Saturation field of competing exchange on a bond-depleted square lattice, J = (−3, 1, 1, 1)

Spins 1/2 sit on an infinite square lattice with 2/9 of its bonds removed. Its 2D cell has nine sites (A, B1 to B4, C1 to C4), and C4(0,1) is C4 shifted by (0,1) cells. Each cell's 14 bonds form four symmetry classes:
class 1, J₁ = −3: B1–B2, B1–B4, B2–B3, B3–B4 (making squares)
class 2, J₂ = 1: C1–C4, C2–C3 (making dimers)
class 3, J₃ = 1: B1–C4(0,1), B2–C3, B3–C1, B4–C2(−1,0) (making dimers)
class 4, J₄ = 1: A–C1, A–C2, A–C3(0,−1), A–C4(1,0) (making four-arm stars)
H = Σ J Sᵢ·Sⱼ − h Σ Sᶻᵢ counts each bond once, with ħ = 1. Bound h*, the least h at which the fully polarized state is a ground state.

Bounds are rounded outwards (lower ones down, upper ones up). Gaps come from the printed bounds.

Let p₁, p₂, p₃, p₄ average the singlet projector Π = 1/4 − S·S by class, and n average ν = 1/2 − Sᶻ. A cell's energy exceeds the polarized state's by 12p₁ − 2p₂ − 4p₃ − 4p₄ + 9hn. Since 0 ≤ Πᵢⱼ ≤ νᵢ + νⱼ, and the antiferromagnetic couplings sum to 4 at A, 1 at B1 and 3 at C1, h* ≤ 4.

Give a magnon, or one flipped spin, the amplitudes u = 2, 0, 0, 0, 0, −1, −1, 1, 1 on A, B1, B2, B3, B4, C1, C2, C3, C4, changing sign with each step along the first or second axis. A bond's Π is then (Δu)²/2, and by class Σ(Δu)² is 0, 2 × 2² = 8, 4 × 1² = 4 and 4 × 3² = 36. So h* ≥ (8 + 4 + 36)/(2 × 8) = 3.

This optimized state lies below the polarized one for h under its entry, by interval arithmetic.
state | h* ≥
one magnon, with Bloch phases (180°, 180°) per cell | 3.014
A search for compact bound states of two, three or four magnons found none that beats one magnon.

Spread the coefficients of 12p₁ − 2p₂ − 4p₃ − 4p₄ + 9hn over a cluster to make an operator W, perhaps with added terms whose weights cancel over equivalent places. If W ≥ 0, then summing its symmetry copies shows that no state lies below the polarized one, so h* ≤ h. Here is one of 12 clusters tried with tuned weights, the best trade-off of bound and simplicity in its size range:
I, a hexagon with one of its seven neighbours: A, C1, B3, B2, C3, C2, B4(1,0)
The table has the best h at which a search by Newton's method certified each, to 0.001, with the number of free weights in brackets.
cluster | sites | equal weights | tuned weights | added pair terms | added three-site terms | gap relative to 3.014 | seconds
I | 7 | 3.245 | 3.015 (7) | 3.015 (17) | 3.015 (29) | 0.033% | 0.4

At h = 3.02, number the sites of I from 1 to 7 and share out these weights evenly:
Π, class 1, total 12: 12 over 3–4
Π, class 2, total −2: −2 over 5–6
Π, class 3, total −4: −1.8 over 2–3; −1.8 over 4–5; −0.4 over 6–7
Π, class 4, total −4: −2.3 over 1–2; −1.7 over 1–6
ν, A sites, total 3.02: 3.02 over 1
ν, B sites, total 12.08: 3.98 over 3; 4 over 4; 4.1 over 7
ν, C sites, total 12.08: 4.38 over 2; 2.9 over 5; 4.8 over 6
With 1 to 6 flipped spins, W's lowest levels are 0.0053, 0.74, 4.5, 8.4, 13, 19, and no other sector of flipped spins goes below the least of them. Interval Cholesky factorization proves W ≥ 0.0053 outside the polarized state, where it vanishes, so h* ≤ 3.02. The table's 3.015 comes from a separate certificate at that h, with the weights tuned to seven decimals.

The best upper bound is the table's entry for I with tuned weights, whose certificate isn't printed. So 3.014 ≤ h* ≤ 3.015. The two sides are only 0.001 apart.